Two spinless fermions on a ring with a barrier

Two spinless fermions (ħ = m = 1) move in the continuum on a ring of circumference 12, with −6 ≤ x ≤ 6, in the potential v(x) = 0.5χ[−0.5, 0.5], where χ is 1 on its interval and 0 elsewhere. They have the softened dipolar repulsion w(r) = 2/(r² + 1)^(3/2) along the chord r = (12/π)|sin(πΔx/12)|. E is the lowest level without flux. What does a flux Φ of half a quantum do?

Bounds, including those on w and one-particle levels, are rounded outwards (lower ones down, upper ones up). Gaps come from the printed numbers.

The lowest one-particle levels are:
Φ | orbital | free wavenumber | energy to first order in v | certified at least
0 | 1 | 0 | 0 + 0.0417 | 0.0213
0 | 2, 3 | ±(1/6)π | 0.1371 + 0.0417 ± 0.0398 | 0.1388, 0.2081
0 | 4, 5 | ±(1/3)π | 0.5483 + 0.0417 ± 0.0345 | 0.5549, 0.6285
½ | 1, 2 | ±(1/12)π | 0.0343 + 0.0417 ± 0.0412 | 0.0347, 0.0884
½ | 3, 4 | ±(1/4)π | 0.3084 + 0.0417 ± 0.0375 | 0.3122, 0.3868
Dropping w gives E ≥ 0.0213 + 0.1388 = 0.1601, and w ≥ w(12/π) ≥ 0.032 raises that to 0.1921.

A preliminary trial state gives E ≤ 0.23. Bazley's inequality w ≥ P[P(w + c)⁻¹P]⁻¹P − c holds for any projection P and shift c > 0. If P keeps the orbital products with energy under the cutoff 0.23 + c, all others stay at or above 0.23, and a finite matrix gives the bound. For the orbitals (1,2) alone, ⟨w⟩ ≈ 0.354 − 0.279 ≈ 0.075 would become 1/2.770 − 0.3 ≈ 0.061 at c = 0.3. The cutoff 0.53 keeps (1,2), (1,3) and (2,3), where 1/(w + 0.3) ≈ [[2.770, 0, 0.131], [0, 2.713, 0], [0.131, 0, 2.460]]. From unrounded entries and orbital energies, H becomes [[0.222, 0, −0.019], [0, 0.298, 0], [−0.019, 0, 0.454]], which gives 0.220. The final trial state's main configurations in the first eight orbitals have these uncertified weights.
orbitals | energy | in that matrix's lowest state | in the final trial state
(1,2) | 0.0213 + 0.1388 = 0.1601 | 0.9933 | 0.9825
(2,3) | 0.1388 + 0.2081 = 0.3469 | 0.0067 | 0.0093
(3,4) | 0.2081 + 0.5549 = 0.7630 | left out | 0.0038
(2,5) | 0.1388 + 0.6285 = 0.7673 | left out | 0.0033
(1,4) | 0.0213 + 0.5549 = 0.5762 | left out | 0.0006
all others | – | under 0.0005 | 0.0005

Rayleigh–Ritz gives upper bounds, and gaps are relative to w's effect, 0.0646.
c | cutoff | states | lower | upper | gap | time
0.3 | 0.53 | 3 | 0.220 | 0.233 | 20% | 30 ms
1 | 1.23 | 10 | 0.2240 | 0.2256 | 2.5% | 30 ms
3 | 3.23 | 31 | 0.22459 | 0.22483 | 0.37% | 30 ms
10 | 10.23 | 112 | 0.2246464 | 0.2246514 | 0.0077% | 40 ms
At the fixed cutoff 3.23, c = 0.15 gives 0.223652, c = 1.5 gives 0.224442, c = 3 gives 0.224596 and c = 3.3 gives only the omitted states' 3.23 − 3.3 = −0.07. Altogether 0.2246464 ≤ E ≤ 0.2246514.

The same method encloses the other state.
state | bound without w | main orbitals and weight | lower | upper | minus E
lowest level at Φ = ½ | 0.1231 | (1,2), 99% | 0.1893932 | 0.1893998 | [−0.0352582, −0.0352466]
The flux lowers the ground state by between 0.0352466 and 0.0352582.

Other repulsions give:
w | ground state at Φ = 0 | at Φ = ½ | shift
0.2/(r² + 1)^(3/2) | [0.16750, 0.16751] | [0.13068, 0.13070] | [−0.03683, −0.03680]
0.5/(r² + 1)^(3/2) | [0.17805, 0.17806] | [0.14153, 0.14154] | [−0.03653, −0.03651]
1/(r² + 1)^(3/2) | [0.19454, 0.19455] | [0.15848, 0.15849] | [−0.03607, −0.03605]
3/(r² + 1)^(3/2) | [0.25228, 0.25229] | [0.21768, 0.21770] | [−0.03461, −0.03458]